The 3pπ level of PN²¹⁺ at R = 0.5 bohr

An electron in ℝ³ has H = −½Δ − 15/r_A − 7/r_B in atomic units, with A and B fixed 0.5 apart. In ξ = (r_A+r_B)/0.5 and η = (r_B−r_A)/0.5, 3pπ has axial angular momentum m = 1, one node in ξ and no node in η. We enclose the 3pπ eigenvalue E.

Bounds are rounded outwards (lower ones down, upper ones up). Gaps and percentages come from the printed numbers, unless stated otherwise.

At R = 0 the level is the 3p state of charge 22, at −242/9. At large R, 3pπ becomes A's n = 3 parabolic state with n₁ = 1, n₂ = 0, at −25/2.

With E = −8p², 2r_Ar_B(H−E) splits into
X = −∂(ξ²−1)∂ + 1/(ξ²−1) + p²(ξ²−1) − 11ξ on ξ > 1 and Y = −∂(1−η²)∂ + 1/(1−η²) + p²(1−η²) − 4η on |η| < 1.
Let α be X's second eigenvalue, and β Y's lowest. Both grow with p, and they cancel at the p of 3pπ. So any p and λ with α ≥ λ ≥ −β prove E ≥ −8p², and the reverse inequalities prove the reverse.

For a lower bound take p = 1.615 and λ = −3.1, and put ν = 11/2p = 1100/323 and x = 3.23(ξ−1). Expand in Laguerre functions, f = √x e^(−x/2) Σ cₖLₖ⁽¹⁾(x), whose squared norms go as the binomials C(k+1,1). X is the diagonal 6.46(k+1) − ν(ν−1) − 11, plus D†D with D = x d/dx + x/2 − 777/323, minus 1.615/(x+6.46). D†D is a sum of squares that link neighbouring k. The last term is −1/4 plus more squares, since f²x/(x+6.46) is the minimum of (f−d)² + xd²/6.46 over a second series d with coefficients dₖ. Dropping the squares that reach k ≥ 3 can only lower X + 3.1. It leaves a diagonal tail ≥ 9.49 and this form, exact in the proof and rounded here:
−9.882c₀² − 6.845c₁² + 9.113c₂² + (1.906c₀ + 2c₁)² + 2(0.9056c₁ + 3c₂)² + 0.25(c₀ − d₀)² + 0.5(c₁ − d₁)² + 0.75(c₂ − d₂)² + 0.07740(d₀ − d₁)² + 0.2322(d₁ − d₂)².
Gaussian elimination, here and below on the exact form, gives the pivots 0.327 (d₀), −6.19 (c₀), 0.792 (d₁), 1.28 (c₁), 0.895 (d₂), 4.75 (c₂). Each negative one counts an eigenvalue under λ, and with one negative pivot, α ≥ −3.1.

On series Σ (2l+1)uₗPₗ⁽¹⁾(η) of associated Legendre functions, Y − 3.1 has the form Σ C(l+1,2)[(2l+1)(l²+l−7.1)uₗ² + 4(l+2)(uₗ−uₗ₊₁)² + 2.608225(l+2)(l+3)(uₗ−uₗ₊₂)²/(2l+3)]. Dropping the squares that reach l ≥ 5 leaves a tail ≥ 22.9 and this symmetric 4×4 band matrix:
l | diagonal | to l+1 | to l+2 | pivot
1 | 2.960 | −12 | −6.260 | 2.96
2 | 65.86 | −48 | −22.36 | 17.2
3 | 380.1 | −120 | – | 53.8
4 | 1303 | – | – | 413
With no negative pivot, β ≥ 3.1 and E ≥ −8(1.615)² ≥ −20.87.

For an upper bound keep every square, but set the coefficients with k ≥ 3 or l ≥ 5 to zero, which can only raise α and β. At p = 1.6, λ = −3.2 and ν = 55/16, X + 3.2 gives
−10.03c₀² − 7.258c₁² + 8.313c₂² + (1.938c₀ + 2c₁)² + 2(0.9375c₁ + 3c₂)² + 3(−0.0625c₂)² + 0.25(c₀ − d₀)² + 0.5(c₁ − d₁)² + 0.75(c₂ − d₂)² + 0.07813(d₀ − d₁)² + 0.2344(d₁ − d₂)² + 0.4688d₂²,
with pivots 0.328 (d₀), −6.22 (c₀), 0.794 (d₁), 1.05 (c₁), 1.36 (d₂), −2.99 (c₂), so α < −3.2. Y − 3.2 gives Σ C(l+1,2)[(2l+1)(l²+l−7.2)uₗ² + 4(l+2)(uₗ−uₗ₊₁)² + 2.56(l+2)(l+3)(uₗ−uₗ₊₂)²/(2l+3)], which is about −15 at (u₁, u₂, u₃, u₄) = (16, 4, 1, 0). So β < 3.2 and E < −20.48.

Keeping N Laguerre and L Legendre terms, and tuning p, gives these bounds on E. The spreads are the distances between the two bounds on α, and on β, at the true p.
N | L | α spread | β spread | lower | upper | gap/(−E) | time
0 | 0 | – | – | −37.1 | none | – | 6 ms
3 | 2 | 0.0003 | 3 | −25.4 | −20.4 | 24% | 8 ms
3 | 4 | 0.0003 | 0.03 | −20.723 | −20.679 | 0.21% | 8 ms
3 | 6 | 0.0003 | 3×10⁻⁵ | −20.68087 | −20.68037 | 0.0024% | 8 ms
4 | 6 | 9×10⁻⁶ | 3×10⁻⁵ | −20.680657 | −20.680602 | 0.00027% | 8 ms
5 | 8 | 5×10⁻⁷ | 7×10⁻⁹ | −20.68061032 | −20.68060953 | 3.8×10⁻⁶% | 9 ms
The first row, with no squares, solves 8p + 5.5/p − 30.25/p² = 13.25. With long cuts but one whole group of squares omitted, the bound is −25.5 without 4(1−η) (23% too low), −25.2 without D†D (22% too low), −24.0 without p²(1−η²) (16% too low) and −20.80 without the differences of the dₖ (0.58% too low).

Uncertified, the eigenfunctions of X and Y for 3pπ have ⟨ξ⟩ = 2.177, ⟨ξ²⟩ = 5.858, ⟨η⟩ = 0.402 and ⟨η²⟩ = 0.305. So ⟨1/r_A⟩ = 4(2.177 + 0.402)/(5.858 − 0.305) = 1.86, ⟨1/r_B⟩ = 4(2.177 − 0.402)/(5.858 − 0.305) = 1.28. Their unrounded values give ⟨−½Δ⟩ = 16.1 and, by the virial theorem, dE/dR = 9.1.

Changing the number of η nodes from 0, cuts that reach a gap of 0.01% before rounding give:
level | ξ, η nodes | p | N | L | E
3pπ | 1, 0 | 1.6 | 3 | 5 | [−20.683, −20.680]
4dπ | 1, 1 | 1.4 | 4 | 6 | [−14.889, −14.888]
5fπ | 1, 2 | 1.1 | 5 | 6 | [−10.094, −10.092]
6gπ | 1, 3 | 0.93 | 6 | 7 | [−6.8720, −6.8718]
7hπ | 1, 4 | 0.79 | 7 | 8 | [−4.9920, −4.9918]